The order of the low levels of HeH₄⁴⁺ (twisted bow tie, R = 2 bohr)

Two electrons move in the continuum around fixed nuclei: the equilateral triangles He–H(1)–H(2) and He–H(3)–H(4), of side R, point in opposite directions from He, in perpendicular planes, where R = 2. In atomic units Ĥ = h₁ + h₂ + 1/r₁₂, with h = −∇²/2 − 2/r_He − 1/r_H(1) − 1/r_H(2) − 1/r_H(3) − 1/r_H(4). Energies omit the nuclear repulsion, 2·1/2 + 4·2/2 + 4·1/3.742 ≈ 6.069. The point group is D2d, with He at (0, 0, 0) and H(1) at (0.71, −0.71, 1.73) and the others placed by symmetry. Levels are numbered 1¹A₁, 2¹A₁, … in each sector. How much of their order can be proved?

Bounds are rounded outwards (lower ones down, upper ones up). Gaps come from the printed numbers.

The states of h below −0.85 are counted by the eigenvalues above 1 of its Birman–Schwinger kernel. Expanding that in 1925 Sturmians, with a bound on the rest, shows that eigenvalue number 28 is at most 0.98, so there are only 27: 6×a₁ + 6×b₂ + 6×e + 2×b₁ + a₂. Gaussian orbitals |i⟩ approximate those, and 2×e + 2×a₁ + 2×b₂ + b₁ more allow for correlation. Bounds on their residuals prove h ≥ Σ eᵢ|i⟩⟨i| − 0.85(1 − P), where P projects on all 36. These are the main ones used below, with their radius about the centre of charge, their mean inverse distance from each kind of centre (which shows where they sit) and their e:

orbital | √⟨r²⟩ | ⟨1/r_He⟩ | ⟨1/r_H(1)⟩ | e
1a₁ | 0.874 | 1.99 | 0.51 | −4.011
1b₂ | 1.92 | 0.63 | 0.61 | −2.697
2a₁ | 2.15 | 0.76 | 0.59 | −2.419
1e | 1.95 | 0.64 | 0.52 | −2.275
2e | 2.3 | 0.52 | 0.50 | −1.793
3a₁ | 2.5 | 0.53 | 0.40 | −1.661
2b₂ | 2.9 | 0.52 | 0.42 | −1.493
3b₂ | 2.9 | 0.43 | 0.37 | −1.441
1b₁ | 2.7 | 0.43 | 0.36 | −1.425

Without repulsion a configuration has its bare energy, the sum of its e. A state with an electron outside P is only known to lie above −4.011 − 0.85 = −4.861, a ceiling on every bound from these orbitals. Bazley's projection restores part of the repulsion: by Cauchy–Schwarz, 1/r₁₂ is at least the operator that is (Q r₁₂ Q)⁻¹ on a set Q of configurations and 0 elsewhere, so that replacement lowers every level. Here Q holds all 1296 products, and the true Ĥ in the same space gives upper bounds (31 s). Each gap is relative to the level's distance below the one-electron ion at −4.008.

level | leading configuration (uncertified) | its bare energy | lower | upper | gap
1¹A₁ | (1a₁)² 92% | −4.011 − 4.011 = −8.022 | −7.009 | −6.921 | 3.0%
1³B₂ | 1a₁ 1b₂ 98% | −4.011 − 2.697 = −6.708 | −6.192 | −6.179 | 0.60%
1¹B₂ | 1a₁ 1b₂ 96% | −4.011 − 2.697 = −6.708 | −6.113 | −6.086 | 1.3%
1³A₁ | 1a₁ 2a₁ 98% | −4.011 − 2.419 = −6.430 | −5.948 | −5.931 | 0.88%
2¹A₁ | 1a₁ 2a₁ 87% | −4.011 − 2.419 = −6.430 | −5.829 | −5.762 | 3.8%
1³E | 1a₁ 1e 97% | −4.011 − 2.275 = −6.286 | −5.774 | −5.754 | 1.1%
1¹E | 1a₁ 1e 92% | −4.011 − 2.275 = −6.286 | −5.722 | −5.689 | 2.0%
2³E | 1a₁ 2e 96% | −4.011 − 1.793 = −5.804 | −5.349 | −5.332 | 1.3%
2¹E | 1a₁ 2e 90% | −4.011 − 1.793 = −5.804 | −5.331 | −5.308 | 1.8%
2³A₁ | 1a₁ 3a₁ 96% | −4.011 − 1.661 = −5.672 | −5.247 | −5.232 | 1.2%
3¹A₁ | 1a₁ 3a₁ 88% | −4.011 − 1.661 = −5.672 | −5.228 | −5.206 | 1.8%
2³B₂ | 1a₁ 2b₂ 78% | −4.011 − 1.493 = −5.504 | −5.104 | −5.086 | 1.7%
3³B₂ | 1a₁ 3b₂ 82% | −4.011 − 1.441 = −5.452 | −5.069 | −5.054 | 1.4%
2¹B₂ | 1a₁ 3b₂ 90% | −4.011 − 1.441 = −5.452 | −5.067 | −5.051 | 1.5%
3¹B₂ | 1a₁ 2b₂ 79% | −4.011 − 1.493 = −5.504 | −5.066 | −5.034 | 3.1%
1³B₁ | 1a₁ 1b₁ 95% | −4.011 − 1.425 = −5.436 | −5.048 | −5.035 | 1.3%
1¹B₁ | 1a₁ 1b₁ 94% | −4.011 − 1.425 = −5.436 | −5.045 | −5.032 | 1.3%

The same calculation puts every other level at −4.980 or above, so exactly 7·1 + 2·2 + 6·3 + 2·6 = 41 states lie lower, counting each level's spin and spatial degeneracy. The proved order is 1¹A₁ < 1³B₂ < 1¹B₂ < 1³A₁ < {2¹A₁, 1³E} < 1¹E < 2³E < 2¹E < 2³A₁ < 3¹A₁ < 2³B₂ < {3³B₂, 2¹B₂, 3¹B₂, 1³B₁, 1¹B₁}, with chains of overlapping enclosures in braces. Within braces, 3³B₂ and 2¹B₂ lie below 1³B₁ and 1¹B₁.

Separate Temple–Lehmann bounds with correlated Gaussians narrow 1¹A₁ to [−6.931971, −6.9319449], 1³B₂ to [−6.1803378, −6.1802647], 1¹B₂ to [−6.090009, −6.089892] and 2¹A₁ to [−5.77394, −5.77378].

Where one configuration makes up at least half of both a triplet and a singlet of the same symmetry, the best of these enclosures test Hund's rule. The means are those of the pure configuration in each spin:

configuration | levels | ⟨r₁₂⟩ | ⟨1/r₁₂⟩ | singlet − triplet | lower level
1a₁ 1b₂ | 1³B₂, 1¹B₂ | 2.10, 1.84 | 0.548, 0.677 | [0.0902557, 0.0904458] | triplet
1a₁ 2a₁ | 1³A₁, 2¹A₁ | 2.21, 2.12 | 0.510, 0.685 | [0.15706, 0.17422] | triplet
1a₁ 1e | 1³E, 1¹E | 2.08, 1.90 | 0.557, 0.666 | [0.032, 0.085] | triplet
1a₁ 2e | 2³E, 2¹E | 2.36, 2.31 | 0.489, 0.530 | [0.001, 0.041] | triplet
1a₁ 3a₁ | 2³A₁, 3¹A₁ | 2.49, 2.46 | 0.462, 0.509 | [0.004, 0.041] | triplet
1a₁ 2b₂ | 2³B₂, 3¹B₂ | 2.77, 2.71 | 0.456, 0.537 | [0.020, 0.070] | triplet
1a₁ 3b₂ | 3³B₂, 2¹B₂ | 2.81, 2.80 | 0.415, 0.434 | [−0.013, 0.018] | undecided
1a₁ 1b₁ | 1³B₁, 1¹B₁ | 2.71, 2.70 | 0.424, 0.435 | [−0.010, 0.016] | undecided